Rydberg blockade on a king's graph with vacancies (26 atoms), at detuning Δ = 0

26 atoms sit on a square grid of spacing 1 (dots are empty):
  .  1  2  3  .  4
  5  .  6  7  8  9
  . 10 11 12 13 14
 15 16 17 18 19 20
 21 22 23 24 25 26
A radius of 1.6 blockades 70 pairs. No such pair may be doubly excited. In units of half the Rabi frequency, H = −Σ σˣᵢ − Δk on the allowed configurations, where k counts excited atoms and Δ = 0. Bound the lowest energy E₀.

Bounds, including those on Hψ/ψ, ⟨k⟩ and the cliques' levels, are rounded outwards (lower ones down, upper ones up). Widths come from the printed bounds.

Keeping the blockade only inside the cliques {1,5}, {2,3,6,7}, {4}, {8,9,13,14}, {10}, {11,12}, {15,16,21,22}, {17,18,23,24}, {19,20,25,26} enlarges the space, which can only lower the energy. Each clique is then a superatom whose drive grows as √size, with lowest level −√4 = −2, −√2 > −1.415 and −√1 = −1, so E₀ ≥ −5×2 − 2×1.415 − 2×1 = −14.83.

Off-diagonal elements are ≤ 0, so E₀ ≥ min Hψ/ψ for any ψ > 0 (Barta). The N(k) configurations with k excitations leave at most F(k) atoms free to be excited. Take ψ = 0.59ᵏ. Then Hψ/ψ (last column) is lowest for an excited set that leaves the most free:
k | N | such a set | its free atoms | F | −k/0.59 − 0.59F ≥
0 | 1 | {} | {1…26} | 26 | −15.34
1 | 26 | {4} | {1,2,3,5,6,7,10…26} | 23 | −15.27
2 | 255 | {4,5} | {2,3,6,7,11…26} | 20 | −15.19
3 | 1218 | {1,3,4} | {10…26} | 17 | −15.12
4 | 3053 | {4,5,14,26} | {2,3,6,7,11,12,15,16,17,18,21,22,23,24} | 14 | −15.04
5 | 4051 | {1,3,4,14,26} | {10,11,12,15,16,17,18,21,22,23,24} | 11 | −14.97
6 | 2756 | {1,3,4,10,21,23} | {12,13,14,19,20,25,26} | 7 | −14.3
7 | 890 | {1,3,4,12,14,24,26} | {10,15,16,21,22} | 5 | −14.82
8 | 122 | {1,3,4,10,12,14,21,23} | {25,26} | 2 | −14.74
9 | 4 | {1,3,4,10,12,14,21,23,25} | {} | 0 | −15.26
So this ψ gives E₀ ≥ −15.34. From above, ψ = 0.5ᵏ weights the rows by N×0.25ᵏ, mostly k = 0 (1.7%), k = 1 (11.0%), k = 2 (27.0%), k = 3 (32.2%), k = 4 (20.2%), k = 5 (6.7%) and k = 6 (1.1%). The unrounded weights give ⟨k⟩ ≥ 2.833, so E₀ ≤ −(2/0.5)⟨k⟩ ≤ −11.33.

Now let ψ be any function of k. Barta gives E₀ ≥ −14.94 if every ratio r(k) = ψ(k+1)/ψ(k) has F(k)r(k) ≤ 14.94 − k/r(k−1). Rounding each down:
  r(0) = 14.94/26 → 0.574
  r(1) = (14.94 − 1/0.574)/23 → 0.573
  r(2) = (14.94 − 2/0.573)/20 → 0.572
  r(3) = (14.94 − 3/0.572)/17 → 0.57
  r(4) = (14.94 − 4/0.57)/14 → 0.565
  r(5) = (14.94 − 5/0.565)/11 → 0.553
  r(6) = (14.94 − 6/0.553)/7 → 0.584
  r(7) = (14.94 − 7/0.584)/5 → 0.59
  r(8) = (14.94 − 8/0.59)/2 → 0.69
and finally 14.94 − 9/0.69 ≈ 1.9 ≥ 0. This is a tridiagonal eigenproblem with squared off-diagonals (k+1)F(k) = 26, 46, 60, 68, 70, 66, 49, 40, 18. Rayleigh's upper bound replaces F(k) by its mean (k+1)N(k+1)/N(k), giving 26, 2²×255/26 ≈ 39.2, 3²×1218/255 ≈ 43.0, 4²×3053/1218 ≈ 40.1, 5²×4051/3053 ≈ 33.2, 6²×2756/4051 ≈ 24.5, 7²×890/2756 ≈ 15.8, 8²×122/890 ≈ 8.77, 9²×4/122 ≈ 2.66.

Barta's and Rayleigh's bounds, each optimized separately, with parameters counted after symmetry and widths relative to the 11.7656 that driving provably gains:
  ψ(k), from the two tridiagonal eigenvalues (9 parameters): [−14.9305, −11.3633], 30%
  a factor per excited atom (26 parameters, 0.2 s): [−13.9266, −11.7129], 19%
  × a function of k (34 parameters, 0.6 s): [−13.1513, −11.7225], 12%
  × a factor per free atom (57 parameters, 3 s): [−12.0499, −11.7618], 2.4%
  eigenvector (all 12,376 configurations): [−11.7657, −11.7656]

Elsewhere ψ(k) gives [−5.60, −5.02] at Δ = −4, [−25.79, −20.29] at Δ = 2 and [−180.91, −180.13] at Δ = 20. For large Δ the ends approach −9Δ − 18/Δ and −9Δ − 2.66/Δ.